Solvable potentials from below for a cosh-type well in three-dimensional hyperbolic space

(a) A particle in three-dimensional hyperbolic space of curvature −1 has H = −∇² + V with V = (1/4) cosh²r − 4 sech⁴r (ħ²/2m = 1), where r is the distance from a fixed point. E₀ < E₁ < … are its levels among radial states. Bound the first levels from below, each by its own solvable potential, and enclose the spacing E₁ − E₀.
(b) As in (a), with V = cosh²r − 4 sech⁴r.

Bounds are rounded outwards (lower ones down, upper ones up). Percentages and bounds on E₁ − E₀ come from the rounded numbers as printed.

(a) Here ∇²ψ = ψ″ + 2ψ′ coth r, with weight sinh²r. Put y = sech²r ∈ (0, 1], so that y′ = −2y tanh r, tanh²r = 1 − y and V = 1/(4y) − 4y².

By the min–max principle, V ≥ V₀ + C everywhere puts each level at least C above the matching level of V₀. The best V₀ can differ for each n.

Level n = 0. The Pöschl–Teller potential V₀ = −6y has levels eₙ = 1 − (1 − 2n)² for n < 1/2, and a continuum from 1. Since
  y(V − V₀ − 9/4) = 1/4 − 9y/4 + 6y² − 4y³ = 4(1 − y)(y − 1/4)² ≥ 0
min–max gives E₀ ≥ 9/4.

Level n = 1. The Pöschl–Teller potential V₀ = −20y has levels eₙ = 1 − (3 − 2n)² for n < 3/2, and a continuum from 1. Since
  y(V − V₀ − 35/8) = 1/4 − 35y/8 + 20y² − 4y³ = (y − 1/8)²(103/8 − 4y) + (49/8)(y − 5/56)² ≥ 0
min–max gives E₁ ≥ 35/8.

Level n = 2. The Pöschl–Teller potential V₀ = −42y has levels eₙ = 1 − (5 − 2n)² for n < 5/2, and a continuum from 1. Since
  y(V − V₀ − 6) = 1/4 − 6y + 42y² − 4y³ = 36(y − 1/12)² + y²(6 − 4y) ≥ 0
min–max gives E₂ ≥ 6.

Upper bounds. The eigenvalues of H on any two-dimensional subspace, its Ritz values, lie above E₀ and E₁ in turn. Take φ = (sech r)^(5/2) and the orthogonal χ = (y − 1/2)φ. Matrix elements are taken as (g, Hh) = ∫(g′h′ + Vgh). Averaging over the normalized φ², ⟨yⁿ⁺¹⟩/⟨yⁿ⟩ = (2n + 3)/(2(n + 3)), so ⟨1/y⟩ = 4, ⟨y⟩ = 1/2, ⟨y²⟩ = 5/16, ⟨y³⟩ = 7/32 and ⟨y⁴⟩ = 21/128. Then
  (φ, Hφ) = ⟨1/(4y) + 25/4 − 25y/4 − 4y²⟩ = 1 + 25/4 − 25/8 − 5/4 = 23/8
  (φ, Hχ) = ⟨−1/(8y) − 23/8 + 115y/8 − 37y²/4 − 4y³⟩ = −1/2 − 23/8 + 115/16 − 185/64 − 7/8 = 3/64
  (χ, Hχ) = ⟨1/(16y) + 21/16 − 201y/16 + 61y²/2 − 65y³/4 − 4y⁴⟩ = 1/4 + 21/16 − 201/32 + 305/32 − 455/128 − 21/32 = 77/128
  ‖χ‖² = ⟨1/4 − y + y²⟩ = 1/4 − 1/2 + 5/16 = 1/16
The Ritz values solve (E − 23/8)(E − 77/8) = 9/256, so E₀ ≤ 25/4 − √((27/8)² + 9/256) = 25/4 − 15√13/16 < 2.87 and E₁ ≤ 25/4 + √((27/8)² + 9/256) = 25/4 + 15√13/16 < 9.64.

So 2.25 ≤ E₀ ≤ 2.87 and 4.37 ≤ E₁ ≤ 9.64, which gives 1.50 ≤ E₁ − E₀ ≤ 7.39. Numerically (not certified) the levels are 2.648, 7.458 and 13.668, so the lower bounds 2.25, 4.37 and 6.00 miss by 8.3%, 64% and 159% of the first spacing.

(b) Put y = sech²r ∈ (0, 1], so that y′ = −2y tanh r, tanh²r = 1 − y and V = 1/y − 4y².

Level n = 0. The Pöschl–Teller potential V₀ = −35y/4 has levels eₙ = 1 − (3/2 − 2n)² for n < 3/4, and a continuum from 1. Since
  y(V − V₀ − 16/3) = 1 − 16y/3 + 35y²/4 − 4y³ = (y − 5/12)²(191/39 − 4y) + (27/52)(y − 29/54)² ≥ 0
min–max gives E₀ ≥ −5/4 + 16/3 = 49/12.

Level n = 1. The Pöschl–Teller potential V₀ = −20y has levels eₙ = 1 − (3 − 2n)² for n < 3/2, and a continuum from 1. Since
  y(V − V₀ − 26/3) = 1 − 26y/3 + 20y² − 4y³ = (y − 1/4)²(167/12 − 4y) + (49/12)(y − 5/28)² ≥ 0
min–max gives E₁ ≥ 26/3.

Level n = 2. The Pöschl–Teller potential V₀ = −42y has levels eₙ = 1 − (5 − 2n)² for n < 5/2, and a continuum from 1. Since
  y(V − V₀ − 12) = 1 − 12y + 42y² − 4y³ = 36(y − 1/6)² + y²(6 − 4y) ≥ 0
min–max gives E₂ ≥ 12.

Upper bounds. Take φ = sech³r and the orthogonal χ = (y − 4/7)φ. Averaging over the normalized φ², ⟨yⁿ⁺¹⟩/⟨yⁿ⟩ = 2(n + 2)/(2n + 7), so ⟨1/y⟩ = 5/2, ⟨y⟩ = 4/7, ⟨y²⟩ = 8/21, ⟨y³⟩ = 64/231 and ⟨y⁴⟩ = 640/3003. Then
  (φ, Hφ) = ⟨1/y + 9 − 9y − 4y²⟩ = 5/2 + 9 − 36/7 − 32/21 = 29/6
  (φ, Hχ) = ⟨−4/(7y) − 29/7 + 141y/7 − 89y²/7 − 4y³⟩ = −10/7 − 29/7 + 564/49 − 712/147 − 256/231 = −1/77
  (χ, Hχ) = ⟨16/(49y) + 88/49 − 935y/49 + 2001y²/49 − 143y³/7 − 4y⁴⟩ = 40/49 + 88/49 − 3740/343 + 5336/343 − 832/147 − 2560/3003 = 5276/7007
  ‖χ‖² = ⟨16/49 − 8y/7 + y²⟩ = 16/49 − 32/49 + 8/21 = 8/147
The Ritz values solve (E − 29/6)(E − 3957/286) = 3/968, so E₀ ≤ 8009/858 − √((1931/429)² + 3/968) < 4.84 and E₁ ≤ 8009/858 + √((1931/429)² + 3/968) < 13.84.

So 4.08 ≤ E₀ ≤ 4.84 and 8.66 ≤ E₁ ≤ 13.84, which gives 3.82 ≤ E₁ − E₀ ≤ 9.76. Numerically (not certified) the levels are 4.617, 12.152 and 21.299, so the lower bounds 4.08, 8.66 and 12.00 miss by 7.1%, 46% and 123% of the first spacing.